The vorticity at which a superconducting ring nucleates in a non-uniform field

The linearized Ginzburg–Landau operator H = (−i∇ − A)² acts on the continuum ring 1/2 < r < 1, with ∂ψ/∂r = 0 at r = 1/2 and ∂ψ/∂r = 0 at r = 1. The field is B = 4 + 4r², in the hole too, so A_φ = 2r + r³. Which angular factor e^(imφ) has the lowest level E, and what is E?

Bounds are rounded outwards (lower ones down, upper ones up). Gaps come from the printed numbers.

The enclosed flux is Φ = 2r² + r⁴ quanta, and sector m has the potential (m − Φ)²/r². Since 0.5625 ≤ Φ ≤ 3, any m < 0 or m > 3 has a higher potential everywhere than the nearer of those two, and can't be lowest. Put r = 1/2 + ½x and call the radial function f(x). For f > 0 obeying the boundary conditions, a sector's lowest level lies within the range of Hf/f (Barta). When its numerator and denominator are expanded in x^j(1 − x)^(n − j), with n the larger degree, Hf/f is a weighted mean of the ratios of their coefficients. Numerical solutions suggest separating the sectors at 1.31.

m = 1: Hf = [−(256 + 512x + 256x²)f″ − (256 + 256x)f′ + (49 − 280x + 204x² + 504x³ + 342x⁴ + 152x⁵ + 44x⁶ + 8x⁷ + x⁸)f]/(64 + 128x + 64x²), with f′(1) = 0 and f′(0) = 0.
  f = 15 − x² − 2x³ + 2x⁴, f′ = −2x − 6x² + 8x³,
  Hf/f = (1247 + 408x + 5571x² − 1986x³ − 2608x⁴ + 808x⁵ − 282x⁶ + 292x⁷ + 351x⁸ + 208x⁹ + 71x¹⁰ + 14x¹¹ + 2x¹²)/(960 + 1920x + 896x² − 256x³ − 192x⁴ + 128x⁵ + 128x⁶).
The ratios are 1247/960 ≈ 1.30, 15372/13440 ≈ 1.14, 92361/85376 ≈ 1.08, 350504/325504 ≈ 1.08, 914798/829824 ≈ 1.10, 1699232/1490816 ≈ 1.14, 2276160/1936384 ≈ 1.18, 2199296/1833600 ≈ 1.20, 1514880/1257664 ≈ 1.20, 724480/610304 ≈ 1.19, 229376/199296 ≈ 1.15, 44032/39424 ≈ 1.12, 4096/3584 ≈ 1.14, all below 1.31.

m = 0: Hf = [−(256 + 256x)f″ − 256f′ + (81 + 279x + 373x² + 259x³ + 115x⁴ + 37x⁵ + 7x⁶ + x⁷)f]/(64 + 64x).
  f = 5 − 3x² + 2x³, f′ = −6x + 6x²,
  Hf/f = (1941 + 1395x − 2986x² + 620x³ + 14x⁴ + 154x⁵ + 208x⁶ + 124x⁷ + 53x⁸ + 11x⁹ + 2x¹⁰)/(320 + 320x − 192x² − 64x³ + 128x⁴).
The ratios are 1941/320 ≈ 6.07, 20805/3520 ≈ 5.91, 96914/17088 ≈ 5.67, 259872/48320 ≈ 5.38, 445536/88384 ≈ 5.04, 510944/109632 ≈ 4.66, 397248/93760 ≈ 4.24, 207360/54848 ≈ 3.78, 70400/21120 ≈ 3.33, 14592/4864 ≈ 3.00, 1536/512 ≈ 3.00, all above 1.31.

m = 2: Hf = [−(256 + 512x + 256x²)f″ − (256 + 256x)f′ + (529 − 920x − 244x² + 376x³ + 310x⁴ + 152x⁵ + 44x⁶ + 8x⁷ + x⁸)f]/(64 + 128x + 64x²).
  f = 16 + 13x² − 21x³ + 14x⁴ − 5x⁵ + x⁶, f′ = 26x − 63x² + 56x³ − 25x⁴ + 6x⁵,
  Hf/f = (1808 − 2432x + 27293x² − 43421x³ + 21090x⁴ + 12023x⁵ − 10665x⁶ + 1158x⁷ − 388x⁸ + 134x⁹ + 11x¹⁰ + 23x¹¹ + 18x¹² + 3x¹³ + x¹⁴)/(1024 + 2048x + 1856x² + 320x³ − 960x⁴ + 128x⁵ + 320x⁶ − 192x⁷ + 64x⁸).
The ratios are 1808/1024 ≈ 1.766, 22880/16384 ≈ 1.396, 160205/121664 ≈ 1.317, 752511/555072 ≈ 1.356, 2459053/1735808 ≈ 1.417, 5719964/3930816 ≈ 1.455, 9691602/6640640 ≈ 1.459, 12198336/8496064 ≈ 1.436, 11562272/8269056 ≈ 1.398, 8299648/6092096 ≈ 1.362, 4484672/3344832 ≈ 1.341, 1780224/1327616 ≈ 1.341, 491264/360320 ≈ 1.363, 83968/59904 ≈ 1.402, 6656/4608 ≈ 1.444, all above 1.31.

m = 3: Hf = [−(256 + 512x + 256x²)f″ − (256 + 256x)f′ + (1521 − 1560x − 692x² + 248x³ + 278x⁴ + 152x⁵ + 44x⁶ + 8x⁷ + x⁸)f]/(64 + 128x + 64x²).
  f = 2 + 3x² − 2x³, f′ = 6x − 6x²,
  Hf/f = (1506 − 4656x + 7787x² − 2618x³ + 1600x⁴ + 2432x⁵ + 426x⁶ − 84x⁷ − 170x⁸ − 64x⁹ − 13x¹⁰ − 2x¹¹)/(128 + 256x + 320x² + 256x³ − 64x⁴ − 128x⁵).
The ratios are 1506/128 ≈ 11.77, 11910/1664 ≈ 7.16, 44057/9920 ≈ 4.44, 106435/35776 ≈ 2.98, 199248/86464 ≈ 2.30, 312448/146368 ≈ 2.13, 405632/176192 ≈ 2.30, 411648/150080 ≈ 2.74, 305664/88256 ≈ 3.46, 153600/33984 ≈ 4.52, 46080/7680 ≈ 6.00, 6144/768 ≈ 8.00, all above 1.31.

So the ground state has m = 1. Polynomials fitted to flatten Hf/f about the numerical energies, checked exactly, for it and for m = 2, which lies about 0.251 higher:
degree | E ≥ | E ≤ | m = 2 level ≥ | ≤ | E's gap/splitting | seconds
3 | 0.6 | 2.4 | −0.1 | 4.6 | 7.2 | 0.01
4 | 1.08 | 1.24 | 0.97 | 1.91 | 0.64 | 0.02
6 | 1.1500 | 1.1592 | 1.363 | 1.451 | 0.037 | 0.02
8 | 1.15414 | 1.15473 | 1.4030 | 1.4083 | 0.0024 | 0.03
11 | 1.1544311 | 1.1544376 | 1.405584 | 1.405647 | 2.6e-5 | 0.05
15 | 1.1544342916 | 1.1544343015 | 1.40561495 | 1.40561509 | 3.9e-8 | 0.07

The candidate sectors' lowest levels are about 4.467 (m = 0), 1.1544 (m = 1), 1.4056 (m = 2) and 4.724 (m = 3). The commutator bound H ≥ B would claim 5, which is false here: it omits a boundary term.

The lowest sector as B is scaled:
factor | m | lower | upper
0.3 | 0 | 0.4114 | 0.4115
0.55 | 1 | 0.3439 | 0.3440
0.85 | 1 | 0.6899 | 0.6900
1 | 1 | 1.1544 | 1.1545
1.1 | 2 | 1.3415 | 1.3416
So E is lower at factor 0.55 than at 0.3, although the field is stronger.